Gap of an XYZ ferromagnet at its factorizing field on the body-centred cubic lattice

Spins ½ sit on the body-centred cubic lattice (each site has 8 neighbours). H sums a term h over the bonds: P + Q, where P projects on |↑↑⟩ − 2|↓↓⟩ and Q on the singlet. Bound the least nonzero level Δ in the limit of large tori.

All bounds are rounded outwards (lower ones down, upper ones up). The percentage width comes from the printed bounds.

In Pauli matrices, h = 1/2 − (9/20)XX′ − (1/20)YY′ − (3/20)(Z + Z′). The two uniform products of |↑⟩ ± (√2/2)|↓⟩ have zero energy, and overlap by 1/3 per site. This H also governs the second moments of a random circuit of Haar gates on sites of dimension 3.

Upper bounds. Call one ground state's spin 0 and the orthogonal spin 1. Then h gives 01 the energy 9/10 and 11 the energy 1/5, with amplitude −1/10 for 01 ↔ 10 and −√2/5 for 01 ↔ 11. Waves of a few flips become orthogonal to both ground states on large tori. One flip spread evenly over all sites costs 8 × 4/5 = 32/5. The normalized uniform waves of one flip and two on bonds have the matrix [[32/5,−4√2/5], [−4√2/5,64/5]], whose lowest level gives Δ ≤ 6.21. Bloch waves of all configurations within 1, 2 moves of one flip (5, 46 per cell, 0.03 s) give 6.21, 6.20, and 96.8% of the best one's weight is on single flips. Allowing up to 4 moves gains nothing in the first 3 digits.

Lower bounds come from H² ≥ γH. In H², products of disjoint bonds are ≥ 0, and adjacent ones obey {h,h′} ≥ −c(h + h′), with c set by the worse parity sector of three spins:
on ↑↑↑, ↓↓↑, ↓↑↓, ↑↓↓: h + h′ = [[4,−4,0,−4], [−4,13,−5,0], [0,−5,10,−5], [−4,0,−5,13]]/10, {h,h′} = [[8,−28,40,−28], [−28,80,−65,41], [40,−65,50,−65], [−28,41,−65,80]]/100, c = 3/10
Also h² = h. So each bond is left with γ = 1 − 14 × 0.3 ≈ −3.2, which proves nothing.

Knabe's argument squares the star of bonds at each site, which counts each adjacent pair once and each h² twice. The star of 8 has gap ≥ 0.863. Then each bond is left with γ = 0.863 + 0.863 − 1, and Δ ≥ 0.726.
The squares of bonds have gap (10 − 3√2)/5 ≥ 1.151. Square each instead, with weight 1/3 so that no product is overcounted, correct the count of h², and pay c for the adjacent pairs left over. Then each bond is left with γ = 4 × 1.151 − 3 − 6 × 0.3 ≈ −0.20, which proves nothing.

A semidefinite program instead splits H² − γH, sharing out its nearby products and each P and Q among clusters so that every cluster's operator is ≥ 0:
clusters added | shapes so far | unknown weights | Δ ≥ | seconds
three connected sites | 3 | 6 | fails (≈ −3.2) | 0.02
a site with its neighbours and all their mutual bonds | 4 | 11 | 0.727 | 2
loops of 4 sites | 6 | 20 | 2.74 | 2
all connected sets of 4 | 16 | 89 | 2.74 | 2
all connected sets of 5 | 77 | 809 | 4.04 | 5
two loops with a common bond, up to 7 sites | 82 | 924 | 5.44 | 6
Without the products of disjoint bonds, the last row would give 0.746.

So 5.44 ≤ Δ ≤ 6.20, a width of 12% of the upper bound.